The 0–0 Franck–Condon factor for ²⁴Mg³¹P⁻ → ²⁴Mg³¹P

In the photodetachment of ²⁴Mg³¹P⁻, each electronic state has a vibrational Hamiltonian H = −B d²/dρ² + V on ρ = r/rₑ > 0, where r is the bond length and z = 1 − 1/ρ. In cm⁻¹, for the reduced mass 13.518 u, without rotation or electron spin:

²⁴Mg³¹P⁻ (³Π): rₑ = 2.421 Å, B = 0.2128, V = 144800z² − 234000z³ − 233000z⁴ − 65000z⁵ + 3700000z⁶, fitted to B3LYP/def2-TZVPPD energies from 2.14 to 2.94 Å.
²⁴Mg³¹P (⁴Σ⁻): rₑ = 2.561 Å, B = 0.1901, V = 112500z² − 191000z³ − 176000z⁴ − 211000z⁵ + 2900000z⁶, fitted to B3LYP/def2-TZVPP energies from 2.25 to 3.16 Å.

Outside those ranges each V is only made to keep a single well. These rounded numbers define the problem. Use energy bounds to enclose q, the squared overlap in r of the two exact ground states. All claims are about this model, not about experiment.

Bounds, including any figure marked "at least", are rounded outwards (lower ones down, upper ones up), with Eckart's ε − L and α rounded up, and β − L down. Percentages, ratios and ⟨V⟩ (as ε less the kinetic energy) come from the printed numbers, but ε − L for several functions does not.

If a trial state has energy ε, and L ≤ E₀ and ε < β ≤ E₁, then Eckart's inequality limits its angle α from the ground state: sin²α ≤ (ε − L)/(β − L), in radians. A better L is Temple's, ε − σ²/(β − ε), where σ² is the energy variance. Kratzer's potential D(z − η)² supplies a first L, and β, through its levels D(1 − η)²(1 − g/n²), with g = D/B and n = v + ½ + √(g + ¼).

For ²⁴Mg³¹P⁻, V ≥ 82090(z − 0.0005)² − 0.05 (g = 385760) gives L = 131.8, and V ≥ 82000(z − 0.001)² − 1 gives β = 393.1. The state ρ^821.2 exp(−819ρ) has kinetic energy 0.2128·819²/1641.4 = 86.961 and ⟨V⟩ ≈ 87.737, so ε ≤ 174.698. Then sin²α ≤ 42.9/261.3, and α ≤ 0.418. Its energy variance is 74.22, so Temple's bound is L = 174.358, which gives sin²α ≤ 0.340/218.7 and α ≤ 0.0395. On a grid, uncertified, α = 0.0084.

For ²⁴Mg³¹P, V ≥ 57010(z − 0.00052)² − 0.04 (g = 299890) gives L = 103.8, and V ≥ 57000(z − 0.001)² − 1 gives β = 309.4. The state ρ^765.3 exp(−763ρ) has kinetic energy 0.1901·763²/1529.6 = 72.352 and ⟨V⟩ ≈ 73.107, so ε ≤ 145.459. Then sin²α ≤ 41.7/205.6, and α ≤ 0.468. Its energy variance is 61.78, so Temple's bound is L = 145.081, which gives sin²α ≤ 0.378/164.3 and α ≤ 0.0480. On a grid, uncertified, α = 0.0092.

In r the trial states decay as exp(−338.28996r) and exp(−297.93050r), and peak at 2.4275 and 2.5687 Å. With I(n, k) = Γ(n)/kⁿ their overlap is

I(1587.5, 636.22046)/√(I(1643.4, 676.57992)·I(1531.6, 595.861)) ≈ 0.53022 ≈ cos 1.01194.

Angles between states obey the triangle inequality, so with Temple's bounds the exact states are 1.01194 ± 0.0875 apart, and 0.20 ≤ q ≤ 0.37. The table's later rows mix in neighbouring powers of ρ, equally on both sides, and θ is the angle between the two trial states.

functions | L from | ε − L of ²⁴Mg³¹P⁻ | α of ²⁴Mg³¹P⁻ | ε − L of ²⁴Mg³¹P | α of ²⁴Mg³¹P | θ | q | width/0.28298 | time
1 | Kratzer | 42.9 | 0.418 | 41.7 | 0.468 | 1.0119 | [0.00, 0.99] | 350% | –
1 | Temple | 0.340 | 0.0395 | 0.378 | 0.0480 | 1.01194 | [0.20, 0.37] | 60% | 7 ms
3 | Temple | 0.340 | 0.0395 | 0.376 | 0.0479 | 1.01145 | [0.20, 0.37] | 60% | 10 ms
5 | Temple | 0.000406 | 0.00137 | 0.000555 | 0.00184 | 1.010043 | [0.2799, 0.2858] | 2.1% | 20 ms
7 | Temple | 2.51×10⁻⁵ | 0.000340 | 3.51×10⁻⁵ | 0.000463 | 1.0100187 | [0.2821, 0.2836] | 0.53% | 20 ms
9 | Temple | 5.64×10⁻⁷ | 5.09×10⁻⁵ | 1.02×10⁻⁶ | 7.89×10⁻⁵ | 1.0100163 | [0.28274, 0.28298] | 0.085% | 40 ms

Three functions gain almost nothing over one. From 1 to 9 functions the sum of Temple's two gaps shrinks 450000-fold, but that of the angles, which go as their square roots, only 670-fold. In the last row ²⁴Mg³¹P contributes 61% of the total. Harmonic states exp(−a(r − rₑ)²/2), with a₁ = 140.737 and a₂ = 117.291 Å⁻² and centres 0.14 Å apart, would give q = [2√(a₁a₂)/(a₁ + a₂)]·exp(−0.14²a₁a₂/(a₁ + a₂)) ≈ 0.28421, too high by at least 0.0012. In the Franck–Condon approximation, at least 71.7% of the transitions leave ²⁴Mg³¹P vibrationally excited. The nine functions put the zero-point energies in [174.62639, 174.62640] and [145.38729, 145.38730], so it changes by an amount in [−29.23911, −29.23909] cm⁻¹.

Gaps and ratios use the printed bounds unless stated. Intermediate decimals and uncertified values are each rounded from full precision.